Proving the ground-state spin of a tetrahedron of two-orbital ions with nine electrons as Hund's coupling varies

The cluster has eight orbitals and nine electrons, with model parameters in eV:
- ions A, B, C and D: orbitals a and b at ε = 0, with a raised by 0.3; U = 2, J = 0.3
Each atom has Σ εᵢnᵢ + U Σ nᵢ↑nᵢ↓, plus Kanamori's (U − 5J/2)nᵢnⱼ − 2J Sᵢ·Sⱼ + J(c†ᵢ↑c†ᵢ↓cⱼ↓cⱼ↑ + h.c.) for each pair of its orbitals. The hopping −t Σσ (c†ᵢσ cⱼσ + h.c.) has t = 0.6 for A(a)–B(a), B(a)–C(a), C(a)–D(a), A(a)–D(a), A(a)–C(a) and B(a)–D(a); t = 0.15 for A(b)–B(b), B(b)–C(b), C(b)–D(b), A(b)–D(b), A(b)–C(b) and B(b)–D(b).

Let H(λ) be this Hamiltonian with J multiplied by λ. E(S) is the finite model's lowest energy with nine electrons and total spin S. Which spin is lowest at each point of 0.6 ≤ λ ≤ 1.2?

Lower bounds are rounded down, intervals where the spin is proved are rounded inwards, and those that contain a crossing outwards. Percentages come from the printed intervals.

Values on a grid prove nothing in between, but each E is a minimum of functions linear in λ, and so is concave. It therefore lies above the chord through any two lower bounds, between their points, and below the straight line ⟨H(λ)⟩ of any one trial state, whose slope is that state's energy of the J terms per unit λ. The lower bounds below come from verified Cholesky factorizations (the numbers of multiplets are 2352 for S = 1/2 and 1344 for S = 3/2; 9.3 s in all), and the lines from the lowest state at each point, rounded upwards.

λ | E(1/2) ≥ | line above E(1/2) | E(3/2) ≥ | line above E(3/2) | other spins ≥
0.6 | 8.3132 | 9.8085 − 2.4919λ | 8.4542 | 10.3232 − 3.1147λ | 8.7391
0.83 | 7.7313 | 9.8621 − 2.567λ | 7.7310 | 10.365 − 3.1733λ | 7.8778
1 | 7.2905 | 9.9102 − 2.6196λ | 7.1880 | 10.4024 − 3.2143λ | 7.2348
1.2 | 6.5345 | 11.2668 − 3.9435λ | 6.4531 | 11.1424 − 3.9076λ | 6.4716

The lines above E(3/2) from λ = 1 and 1.2 meet at λ ≈ 1.06736, at a height of 6.9716. The nearest rival chord, under the other spins, is at 6.9778 there and clears both ends too, so S = 3/2 on that whole interval. Between λ = 0.6 and 0.83, the chord under E(3/2) minus the line 9.8085 − 2.4919λ above E(1/2) goes from 0.14084 to −0.009223, which gives S = 1/2 from 0.6 up to 0.815. Between λ = 1 and 0.83, the chord under E(1/2) minus the line 10.4024 − 3.2143λ above E(3/2) goes from 0.1024 to −0.003231, which gives S = 3/2 from 1 down to 0.836. The points were chosen one at a time, each near the middle of a long stretch that was still open. Using every interval's chords and the lines from its two ends, they decide this much:

point added | proved | share of the range left open
0.6 and 1.2 | S = 1/2 on (0.6, 0.767); S = 3/2 on (1.114, 1.2) | 58%
1 | S = 1/2 on (0.6, 0.812); S = 3/2 on (0.845, 1.2) | 5.5%
0.83 | S = 1/2 on (0.6, 0.8291); S = 3/2 on (0.8298, 1.2) | 0.12%

The doublet and the quartet cross somewhere in 0.8291 ≤ λ ≤ 0.8298. At λ = 0.83 their lines' slopes are −2.567 and −3.1733, so raising λ favours the quartet.